Casimir bounds for Cu₅Cr₄Ni as a 10-site fragment of the face-centred cubic lattice

Sites 1, 2, 3, 9 are Cr³⁺ (s = 3/2); sites 4, 5, 7, 8, 10 are Cu²⁺ (s = 1/2); site 6 is Ni²⁺ (s = 1). H = Σ J Sᵢ·Sⱼ over 18 bonds (model values, cm⁻¹):
J = 20 on 3–5, 3–7, 4–6, 5–9, 6–8, 6–10, 7–9
J = −20 on 4–5, 4–7, 4–8, 4–10, 5–7, 5–10, 7–10, 8–10
J = 16 on 2–6
J = 4 on 1–3, 3–9
Bound E₀, the lowest of its 24,576 energies, by splitting H into solvable pieces.

Bounds are rounded outwards (lower ones down, upper ones up). Gaps, the slack and its shares come from the printed numbers.

If H is a sum of pieces, E₀ is at least the sum of their lowest eigenvalues. S(A) sums the spins on the sites A, so S(A)² = Σ s(s+1) + 2Σ Sᵢ·Sⱼ. Two such spins of sizes a and b, coupled to c (written a ⊗ b → c), have S(A)·S(B) = [c(c+1) − a(a+1) − b(b+1)]/2. Images are under the 4 symmetries generated by (5 7) and (4 10).

Minimizing each bond, E₀ ≥ −2×4×(3/2)×(3/2 + 1) − 16×1×(3/2 + 1) − 4×20×(1/2)×(3/2 + 1) − 8×20×(1/2)×(1/2) − 3×20×(1/2)×(1 + 1) = −270. That would need S₃·S(1,5,7,9) = −2×3.75 − 2×1.25 = −10, below its minimum −7.5.

A star is a site with some of its neighbours. A linear program shares the couplings among stars:
  16 S₆·S(2,4,8,10) ≥ −16×1×(3 + 1) = −64
  4 S₆·S(4,8,10) ≥ −4×1×(3/2 + 1) = −10
  4 S₃·S(1,9) ≥ −4×(3/2)×(3 + 1) = −24
  20 S₅·S(3,9) ≥ −20×(1/2)×(3 + 1) = −40; likewise S₇·S(3,9)
  −20 S₄·S₅ ≥ −20×(1/2)×(1/2) = −5; likewise S₄·S₇, S₅·S₁₀ and S₇·S₁₀
  −20 S₄·S₈ ≥ −20×(1/2)×(1/2) = −5; likewise S₈·S₁₀
  −20 S₄·S₁₀ ≥ −20×(1/2)×(1/2) = −5
  −20 S₅·S₇ ≥ −20×(1/2)×(1/2) = −5
Pairs in several pieces get their full J: 16 + 4 = 20 on 4–6, 6–8 (and pairs equivalent by symmetry). So E₀ ≥ −64 − 10 − 24 − 2×40 − 4×5 − 2×5 − 5 − 5 = −218. No weights do better: ⟨Sᵢ·Sⱼ⟩ = −3.25 on 1–3; −1.5 on 2–6; −0.75 on 3–5, 3–7; −2.75 on 3–9; 0.25 on 4–5, 4–7, 4–8, 4–10, 5–7, 5–10, 7–10, 8–10; −1 on 4–6, 6–10; −1.25 on 5–9, 7–9; −0.5 on 6–8 obeys all such inequalities at this energy. But it makes S(3,5,7,9)² = 9 + 2×(−2×0.75 − 2.75 + 0.25 − 2×1.25) = −4, below its minimum 0.

Adding triangles and tetrahedra:
  16 S₆·S(2,4,8,10) ≥ −16×1×(3 + 1) = −64
  2 S(3,5,7,9)² ≥ 0
  4 S₆·S(4,8,10) ≥ −4×1×(3/2 + 1) = −10
  16 S₅·S(3,9) ≥ −16×(1/2)×(3 + 1) = −32; likewise S₇·S(3,9)
  4 S₁·S₃ ≥ −4×(3/2)×(3/2 + 1) = −15
  −20 S₄·S₅ ≥ −20×(1/2)×(1/2) = −5; likewise S₄·S₇, S₅·S₁₀ and S₇·S₁₀
  −20 S₄·S₈ ≥ −20×(1/2)×(1/2) = −5; likewise S₈·S₁₀
  −20 S₄·S₁₀ ≥ −20×(1/2)×(1/2) = −5
  −24 S₅·S₇ ≥ −24×(1/2)×(1/2) = −6
Pairs in several pieces get their full J: 16 + 4 = 20 on 3–5, 4–6, 5–9, 6–8; 4 − 24 = −20 on 5–7 (and pairs equivalent by symmetry). Subtract the squares' s(s+1) terms, 4×3.75 + 4×0.75 = 18. So E₀ ≥ −64 − 10 − 2×32 − 15 − 4×5 − 2×5 − 5 − 6 − 18 = −212. Bicliques such as S(4,10)·S(5,6,7,8) gain nothing.

S(A)², S(B)² and S(A)·S(B) commute, so mixed pieces are solvable too, bonded or not:
  16 S₆·S(2,4,8,10) ≥ −16×1×(3 + 1) = −64
  2 S(4,6,8,10)² ≥ 2×(1/2)×(3/2) = 1.5
  20 S₅·S(3,9) + S(3,9)² is least at 1/2 ⊗ 3 → 5/2: 20×(−2) + 12 = −28 [2 images]
  4 S₁·S₃ ≥ −4×(3/2)×(3/2 + 1) = −15
  −20 S₄·S₅ ≥ −20×(1/2)×(1/2) = −5; likewise S₄·S₇, S₅·S₁₀ and S₇·S₁₀
  −24 S₄·S₈ ≥ −24×(1/2)×(1/2) = −6; likewise S₈·S₁₀
  −24 S₄·S₁₀ ≥ −24×(1/2)×(1/2) = −6
  −20 S₅·S₇ ≥ −20×(1/2)×(1/2) = −5
Pairs in several pieces get their full J: 2×2 = 4 on 3–9; 16 + 4 = 20 on 4–6, 6–8; 4 − 24 = −20 on 4–8, 4–10 (and pairs equivalent by symmetry). Subtract the squares' s(s+1) terms, 2×2 + 4×3.75 + 6×0.75 = 23.5. So E₀ ≥ −64 + 1.5 − 2×28 − 15 − 4×5 − 2×6 − 6 − 5 − 23.5 = −200.

Any state's mean energy bounds E₀ from above. A collinear state with 3, 6, 9 down frustrates 3–9 and gives −24 − 4×15 − 3×10 − 9 − 8×5 + 9 = −154. In a coupled state Sᵢ acts as gᵢS(A) (projection theorem), with g = 1 at first. Joining A to B adds the energy K times the product S(A)·S(B), where K = Σ J gᵢgⱼ over the bonds between them:
  Align S(2,4,8,10) to 3: g = 1/6 for s = 1/2 and 1/2 for s = 3/2, inner bonds −3×20×0.25 = −15.
  Align S(3,9) to 3: g = 1/2, inner bonds 4×2.25 = 9.
  Align S(5,7) to 1: g = 1/2, inner bonds −20×0.25 = −5.
  S(3,9) with S(5,7), 3 ⊗ 1 → 2: product (6 − 12 − 2)/2 = −4, K = 4×20×(1/2)×(1/2) = 20, energy −80; g scales by (12 − 4)/6 = 4/3 and −1/3.
  S(2,4,8,10) with S₆, 3 ⊗ 1 → 2: product (6 − 12 − 2)/2 = −4, K = 16×(1/2) + 3×20×(1/6) = 18, energy −72; g scales by (12 − 4)/6 = 4/3 and −1/3.
  S₁ with S(2,4,6,8,10), 3/2 ⊗ 2 → 7/2: product (15.75 − 3.75 − 6)/2 = 3, K = 0, energy 0; g scales by (3.75 + 3)/15.75 = 3/7 and 4/7.
  S(1,2,4,6,8,10) with S(3,5,7,9), 7/2 ⊗ 2 → 3/2: product (3.75 − 15.75 − 6)/2 = −9, K = 4×(3/7)×(2/3) − 4×20×(−1/6)×(8/63) = 536/189, energy −536/21.
So E₀ ≤ −15 + 9 − 5 − 80 − 72 − 536/21 = −3959/21, with S = 3/2.

method | certified E₀ | relative gap to −191.22
18 bonds | ≥ −270.00 | 41%
+ 134 stars | ≥ −218.00 | 14%
+ 15 triangles and tetrahedra | ≥ −212.00 | 11%
+ 27 bicliques | ≥ −212.00 | 11%
13 pieces as above | ≥ −200.00 | 4.6%
SDP, ⟨O†O⟩ ≥ 0 for O linear in the spins (30 moments, <0.1 s) | ≥ −371.47 | 94%
SDP, O quadratic (451 moments, 0.2 s) | ≥ −191.69 | 0.25%
collinear | ≤ −154.00 | 19%
coupled | ≤ −188.52 | 1.4%
diagonalization (blocks ≤ 804, 0.5 s) | −191.23 to −191.22 | 0

Uncertified ⟨Sᵢ·Sⱼ⟩, averaged over images, in the ground state (coupled state in brackets): −3.01 (−2.57) on 1–3, −1.96 (−2.00) on 2–6, −0.94 (−1.00) on 3–5, 2.13 (2.25) on 3–9, 0.22 (0.19) on 4–5, −0.65 (−0.67) on 4–6, 0.25 (0.25) on 4–8, 0.25 (0.25) on 4–10, 0.25 (0.25) on 5–7, −1.02 (−1.00) on 5–9, −0.71 (−0.67) on 6–8. The last split's slack, −191.22 + 200 = 8.78, divides among its pieces by how far their means in that state (from unrounded correlations) exceed their minima:
piece | mean | minimum | share with images
4 S₁·S₃ | −12.06 | −15 | 33%
−20 S₄·S₅ | −4.44 | −5 | 26%
2 S(4,6,8,10)² | 3.43 | 1.5 | 22%
20 S₅·S(3,9) + S(3,9)² | −27.44 | −28 | 13%
16 S₆·S(2,4,8,10) | −63.54 | −64 | 5%
−24 S₄·S₈ | −5.949 | −6 | 1%
−24 S₄·S₁₀ | −6 | −6 | 0%
−20 S₅·S₇ | −5 | −5 | 0%

Diagonalization finds S = 3/2 for the ground state. It puts other total spins, led by 1/2, above −187.17, so at least 4.05 cm⁻¹ higher.